Ising model on the checkerboard lattice, with J₁, J₂, J₃, J₅, J₅′ and h

The infinite checkerboard lattice consists of the integer points (x, y) with x + y odd, with metric R² = x² + y². Only symmetries that also keep the grid of points with x and y both even count. Each site has a spin σ = ±1, and H = Σ J σᵢσⱼ − Σ h σᵢ, counting each pair once, with couplings labelled by symmetry class.

class | R² | example | pairs per site
1 | 2 | (1,0) to (0,1) | 2
2 | 4 | (−1,0) to (1,0) | 1
3 | 8 | (−1,0) to (1,2) | 2
5 | 16 | (−3,0) to (1,0) | 1
5′ | 16 | (0,1) to (4,1) | 1

Bound the ground-state energy per site, E₀, for (J₁, J₂, J₃, J₅, J₅′, h) = (3, 1, −1, 1, 1, 8), (5, 5, 3, −5, 4, 24), (4, 2, 1, −1, 1, 17), (6, 1, 1, 1, 1, 18) and (4, 3, 2, −2, 3, 29).

With spatial averages M = ⟨σ⟩ and C = ⟨σᵢσⱼ⟩, the energy per site is E = 2J₁C₁ + J₂C₂ + 2J₃C₃ + J₅C₅ + J₅′C₅′ − hM. An inequality that holds in every state of a small cluster can be averaged over all the cluster's symmetry images. That makes it a linear constraint on these moments in any configuration, periodic or not. Below, a, b, c, … are the values on a cluster's sites, in order, and brackets give the classes of their pairs. Each step adds a constraint that the last optimum violates, and minimizes E again. The steps were picked from a wider search, with the final certificate known.

For (3, 1, −1, 1, 1, 8), E = −8M + 6C₁ + C₂ − 2C₃ + C₅ + C₅′. Term by term, E ≥ −19 at the moments (M, C₁, C₂, C₃, C₅, C₅′) = (1, −1, −1, 1, −1, −1).
On the pair a (1,0), b (0,1) [in class 1], L₁ = ⟨(1−a)(1−b)⟩ = 1 − 2M + C₁ ≥ 0. It was −2 at the last optimum; now linear programming gives E ≥ −11 at (0, −1, −1, 1, −1, −1).
On the right triangle a (0,−1), b (−2,1), c (2,1) [ab, ac in class 3; bc in 5′], ⟨(b+c−a)²⟩ = 3 − 4C₃ + 2C₅′ ≥ 1, as the sum is odd, so L₂ = 1 − 2C₃ + C₅′ ≥ 0. It was −2; now E ≥ −9 at (0, −1, −1, 1, −1, 1).
On (−1,0), (1,0), (0,1) [ac, bc in 1; ab in 2], (a+b+c)² ≥ 1 gives L₃ = 1 + 2C₁ + C₂ ≥ 0. It was −2; now E ≥ −7 at (1/2, 0, −1, 1, −1, 1).
On (−3,0), (1,0) [in class 5], L₄ = ⟨(1−a)(1−b)⟩ = 1 − 2M + C₅ ≥ 0. It was −1, but (0, −1, 1, 1, −1, 1) still reaches −7.
On (−1,0), (1,0), (3,0) [ab, bc in 2; ac in 5], (a−b+c)² ≥ 1 gives L₅ = 1 − 2C₂ + C₅ ≥ 0. It was −2; now E ≥ −33/5 at (1/5, −3/5, 1/5, 1, −3/5, 1).
On (−1,0), (3,0), (1,2) [ac, bc in 3; ab in 5], (a+b−c)² ≥ 1 gives L₆ = 1 − 2C₃ + C₅ ≥ 0. It was −8/5, but (1/5, −3/5, 1/5, 1/5, −3/5, −3/5) still reaches −33/5.
On the square a (0,−1), b (−1,0), c (1,0), d (0,1) [ab, ac, bd, cd in 1; ad, bc in 2], ⟨(a+b+c+d−1)²⟩ = 5 − 8M + 8C₁ + 4C₂ ≥ 1, so L₇ = 1 − 2M + 2C₁ + C₂ ≥ 0. It was −2/5; now E ≥ −17/3 at (1/3, −1/3, 1/3, 1/3, −1/3, −1/3).
The certificate is E + 17/3 = (4/3)L₁ + L₂ + (1/3)L₄ + (2/3)L₅ + (7/3)L₇, in which no term is negative. From above, a search of periodic cells suggests σ = −1 only where 5x + y ≡ 1, 3 mod 12 (12-site cell). Per cell 16 of 24, 4 of 12, 8 of 24, 8 of 12 and 8 of 12 pairs are antiparallel, which matches the optimum, so E₀ = −17/3.
Relative to the ordering energy (a uniformly random configuration’s energy minus this one’s), 17/3, the gap went 235%, 94%, 59%, 24%, 24%, 16%, 16%, 0, and dropping one constraint reopens it to 24% (L₁), 24% (L₂), 5.9% (L₄), 24% (L₅) or 16% (L₇). For general couplings the multipliers are (2h − 2J₁ − 2J₂ − 4J₃ − 4J₅ − 4J₅′)/3 on L₁, J₅′ on L₂, (2J₂ + 4J₃ + 4J₅ + 4J₅′ + h − 4J₁)/6 on L₄, (4J₁ − 2J₂ + 2J₃ + 2J₅ + 2J₅′ − h)/6 on L₅, −J₃ − J₅′ on L₆ and (4J₁ + J₂ + 2J₃ + 2J₅ + 2J₅′ − h)/3 on L₇. Varying h alone, the proof holds for 6 ≤ h ≤ 12. Below 6 the structure is beaten by σ = −1 only where x ≡ 0 mod 2 (2-site cell), with moments (0, −1, 1, 1, 1, 1). Above 12 it is beaten by σ = −1 only where 3x + y ≡ 1 mod 8 (8-site cell), with moments (1/2, 0, 0, 1/2, 0, 0).

For (5, 5, 3, −5, 4, 24), E = −24M + 10C₁ + 5C₂ + 6C₃ − 5C₅ + 4C₅′. With L₁ to L₇, E ≥ −34 at (1, 1, −1, −1, 1, −1).
On (0,1), (4,1) [in class 5′], L₈ = ⟨(1−a)(1−b)⟩ = 1 − 2M + C₅′ ≥ 0. It was −2; now E ≥ −26 at (1, 1, −1, −1, 1, 1).
On (−1,0), (1,0) [in class 2], L₉ = ⟨(1−a)(1−b)⟩ = 1 − 2M + C₂ ≥ 0. It was −2; now E ≥ −23 at (1/2, 0, 0, −1, 1, 0).
On the sites of L₂, (a+b+c)² ≥ 1 gives L₁₀ = 1 + 2C₃ + C₅′ ≥ 0. It was −1; now E ≥ −20 at (1/2, 0, 0, −1/2, 1, 0).
On (−1,0), (1,2) [in class 3], L₁₁ = ⟨(1−a)(1−b)⟩ = 1 − 2M + C₃ ≥ 0. It was −1/2; now E ≥ −18 at (1/3, −1/3, 1/3, −1/3, 1, −1/3).
On a (0,−1), b (−1,0), c (1,0), d (−2,1), e (2,1), f (0,3) [ab, ac, bd, ce in 1; bc in 2; ad, ae, df, ef in 3; be, bf, cd, cf in a further class 4, with R² = 10; af in 5; de in 5′], ⟨(2a+b+c+d+e−f−2)²⟩ = 13 − 20M + 12C₁ + 2C₂ + 4C₃ − 4C₅ + 2C₅′ ≥ 1, so L₁₂ = 6 − 10M + 6C₁ + C₂ + 2C₃ − 2C₅ + C₅′ ≥ 0. It was −2; now E ≥ −17 at (1/4, 0, −1/2, −1/4, 1, −1/2).
On a (1,−2), b (0,−1), c (−1,0), d (3,0), e (−2,1), f (2,1), g (1,2), k (0,3), add these lines, whose means follow the arrows:
  −(a + b + c + e + f + g) → −6M
  2(bc + df + gk) + ab + ce + fg → 9C₁
  ac + be + bf + cg → 4C₃
  −3(bk + cd) → −6C₅
  ag + ef → 2C₅′
  af + eg − (bg + cf) → 0, in class 4
  ae − dk → 0, in a further class 6, with R² = 18
Over 2⁸ states the least sum is −9, so L₁₃ = 9 − 6M + 9C₁ + 4C₃ − 6C₅ + 2C₅′ ≥ 0. It was −1/2; now E ≥ −152/9 at (1/3, 1/9, −1/3, −1/3, 1, −1/3).
The certificate is E + 152/9 = (4/3)L₈ + (25/6)L₉ + (13/18)L₁₀ + (2/3)L₁₁ + (5/6)L₁₂ + (5/9)L₁₃. Take σ = −1 only at (0,−3), (4,−1), (−3,0), (1,0), (5,0), (−2,1), (0,1), (−3,2), (1,2), (5,2), (4,3), (0,5), with periods (6,6), (6,−6) (36-site 3√2×3√2 cell). Per cell 32 of 72, 24 of 36, 48 of 72, 0 of 36 and 24 of 36 pairs are antiparallel, which matches the optimum, so E₀ = −152/9.
Relative to the ordering energy, 152/9, the gap went 101%, 54%, 36%, 18%, 6.6%, 0.66%, 0, and dropping one constraint reopens it to 4.6% (L₈), 6.6% (L₉), 3.6% (L₁₀), 1.6% (L₁₂) or 0.66% (L₁₃). Dropping just L₁₁ costs nothing. As C₂ = −1/3 − (1/3)L₈ + L₉ + (1/3)L₁₀ − (2/3)L₁₁, any configuration within ε of E₀ has −1/3 − ε ≤ C₂ ≤ −1/3 + (6/13)ε.

For (4, 2, 1, −1, 1, 17), E = −17M + 8C₁ + 2C₂ + 2C₃ − C₅ + C₅′. With L₁ to L₁₃, E ≥ −9 at (1/2, 0, 0, 0, 1/2, 0).
On a (0,−1), b (−3,0), c (1,0), d (0,1) [ac, cd in 1; ad in 2; ab, bd in 4; bc in 5], ⟨(a−b+c+d−1)²⟩ = 5 − 4M + 4C₁ + 2C₂ − 2C₅ − 4C₄ ≥ 1, so 2 − 2M + 2C₁ + C₂ − C₅ − 2C₄ ≥ 0. On a (0,−1), b (−1,0), c (1,0), d (−2,1), e (2,1) [ab, ac, bd, ce in 1; bc in 2; ad, ae in 3; be, cd in 4; de in 5′], ⟨(a+b+c+d+e−2)²⟩ = 9 − 20M + 8C₁ + 2C₂ + 4C₃ + 2C₅′ + 4C₄ ≥ 1, so 4 − 10M + 4C₁ + C₂ + 2C₃ + C₅′ + 2C₄ ≥ 0. Adding these two cancels C₄ and leaves L₁₄ = 6 − 12M + 6C₁ + 2C₂ + 2C₃ − C₅ + C₅′ ≥ 0. It was −1/2; now E ≥ −43/5 at (3/5, 1/5, 1/5, 1/5, 1, 1/5).
On a (1,−2), b (0,−1), c (−1,0), d (1,0), e (3,0), f (0,1), g (2,1), k (1,2), add:
  4e − 6(a + g + k) − 10(b + c + f) → −44M
  6(bc + cf) + 2(ab + fk + gk) → 18C₁
  6bf → 6C₂
  2(ac + bg + ck) → 6C₃
  −4ce → −4C₅
  3ak → 3C₅′
  2fg − (ad + dk) → 0, in a further class 2′, with R² = 4
  2(af + ag + bk + cg) − 4(be + ef) → 0, in class 4
Over 2⁸ states the least sum is −23, so L₁₅ = 23 − 44M + 18C₁ + 6C₂ + 6C₃ − 4C₅ + 3C₅′ ≥ 0. It was −4/5; now E ≥ −77/9 at (5/9, 1/9, 1/9, 1/9, 5/9, 1/9).
The certificate is E + 77/9 = (7/3)L₁ + (1/18)L₈ + (1/9)L₉ + (1/9)L₁₁ + (7/9)L₁₄ + (1/18)L₁₅. Take σ = −1 only at (−1,−2), (3,−2), (0,1), (2,1), (−3,2), (5,2), (0,5), (2,5), with periods (6,6), (6,−6) (36-site 3√2×3√2 cell). Per cell 32 of 72, 16 of 36, 32 of 72, 8 of 36 and 16 of 36 pairs are antiparallel, which matches the optimum, so E₀ = −77/9.
Relative to the ordering energy, 77/9, the gap went 5.2%, 0.52%, 0, and dropping one constraint reopens it to 11% (L₁), 0.52% (L₈), 0.52% (L₉), 0.52% (L₁₁), 3.5% (L₁₄) or 0.52% (L₁₅). The simpler choice of σ = −1 only at (3,0), (−2,1), (0,1), (3,2), with periods (4,4), (4,−4) (16-site 2√2×2√2 cell) has moments (1/2, 0, 0, 0, 0, 0), so the certificate's nonzero term is L₁₅ = 1, and it lies (1/18)·1 = 1/18 above the lower bound.

For (6, 1, 1, 1, 1, 18), E = −18M + 12C₁ + C₂ + 2C₃ + C₅ + C₅′. With L₁ to L₁₅, E ≥ −11 at (1/3, −1/3, 1/3, −1/3, −1/3, −1/3).
On a (0,−1), b (−1,0), c (1,0), d (−2,1), e (0,1), f (2,1), g (1,2), add:
  −2(e + g) − 4(b + d) − 6(a + c + f) → −30M
  3(ab + ac + bd + cf) + 2(ce + eg + fg) → 18C₁
  bc → C₂
  3(ad + af) − 2bg → 4C₃
  3df → 3C₅′
  2cg − 2de → 0, in class 2′
  bf + cd − 2dg → 0, in class 4
Over 2⁷ states the least sum is −16, so L₁₆ = 16 − 30M + 18C₁ + C₂ + 4C₃ + 3C₅′ ≥ 0. It was −2; now E ≥ −31/3 at (1/3, −1/3, 1/3, −1/3, −1/3, 1/3).
On a (1,−2), b (0,−1), c (2,−1), d (−1,0), e (1,0), f (3,0), g (0,1), k (2,1), l (1,2), add:
  −4e − 6(b + c + d + f + g + k) − 7(a + l) → −54M
  4(ab + ac + gl + kl) + 3(bd + cf + dg + fk) + 2(be + ce + eg + ek) → 36C₁
  bg + ck − 3(de + ef) → −4C₂
  3(ad + af + dl + fl) − 2(bk + cg) → 8C₃
  3df → 3C₅
  3al → 3C₅′
  2(bc + gk) − 2(ae + el) → 0, in class 2′
Over 2⁹ states the least sum is −32, so L₁₇ = 32 − 54M + 36C₁ − 4C₂ + 8C₃ + 3C₅ + 3C₅′ ≥ 0. It was −2; now E ≥ −10 at (7/18, −2/9, 2/9, −2/9, −2/9, 1/9).
The certificate is E + 10 = (1/2)L₄ + (3/2)L₇ + (1/6)L₁₆ + (1/6)L₁₇. Take σ = −1 only where 5x − y ≡ 1, 3, 11, 13 mod 24 (24-site cell). Per cell 32 of 48, 8 of 24, 20 of 48, 16 of 24 and 16 of 24 pairs are antiparallel, and the moments are (1/3, −1/3, 1/3, 1/6, −1/3, −1/3), so E₀ = −10.
Relative to the ordering energy, 10, the gap went 10%, 3.3%, 0, and dropping one constraint reopens it to 3.3% (L₄), 8.8% (L₇), 1.1% (L₁₆) or 3.3% (L₁₇). The simpler choice of σ = −1 only where y ≡ 0 mod 3 (6-site cell) has moments (1/3, −1/3, 1/3, −1/3, 1/3, 1/3), so the certificate's nonzero term is L₄ = 2/3, and it lies (1/2)·(2/3) = 1/3 above the lower bound.

For (4, 3, 2, −2, 3, 29), E = −29M + 8C₁ + 3C₂ + 4C₃ − 2C₅ + 3C₅′. With L₁ to L₁₇, E ≥ −171/11 at (7/11, 3/11, 3/11, 3/11, 1, 3/11).
On a (1,−2), b (0,−1), c (−1,0), d (1,0), e (3,0), f (−2,1), g (2,1), k (1,2), l (0,3), add:
  3l − e − 3(a + d + f + g + k) − 5c − 6b → −24M
  3(bc + bd) + ab + cf + gk → 9C₁
  2cd + de → 3C₂
  ac + bf + bg + ck → 4C₃
  −3bl → −3C₅
  ak + fg → 2C₅′
  ag + be + bk + cg + fk − 2cl − 3dl → 0, in class 4
  af − el → 0, in class 6
Over 2⁹ states the least sum is −13, so L₁₈ = 13 − 24M + 9C₁ + 3C₂ + 4C₃ − 3C₅ + 2C₅′ ≥ 0. It was −4/11; now E ≥ −46/3 at (2/3, 1/3, 1/3, 1/3, 1, 1/3).
The certificate is E + 46/3 = (11/4)L₁ + (11/6)L₈ + (5/4)L₉ + (5/3)L₁₁ + (7/12)L₁₈ + (1/4)(1 − C₅). Take σ = −1 only at (1,−2), (1,0), with periods (4,0), (2,6) (12-site cell). Per cell 8 of 24, 4 of 12, 8 of 24, 0 of 12 and 4 of 12 pairs are antiparallel, which matches the optimum, so E₀ = −46/3.
Relative to the ordering energy, 46/3, the gap went 1.4%, 0, and dropping one constraint reopens it to 8.0% (L₁), 8.3% (L₈), 11% (L₉), 11% (L₁₁) or 1.4% (L₁₈). For general couplings the multipliers are (3h − 4J₁ − 6J₂ − 12J₃ − 6J₅′)/4 on L₁, (4J₅′ + h − 4J₁ − 2J₂ − 4J₃)/6 on L₈, (2J₂ + h − 4J₁ − 4J₃ − 2J₅′)/4 on L₉, (2J₃ + h − 4J₁ − 2J₂ − 2J₅′)/3 on L₁₁, (4J₁ + 2J₂ + 4J₃ + 2J₅′ − h)/12 on L₁₈ and (h − 4J₁ − 2J₂ − 4J₃ − 4J₅ − 2J₅′)/4 on (1 − C₅). Varying J₃ alone, the proof holds for 1/4 ≤ J₃ ≤ 9/4. Below 1/4 the structure is beaten by σ = +1 everywhere, with moments (1, 1, 1, 1, 1, 1).

The searches whose results were kept took 1 s.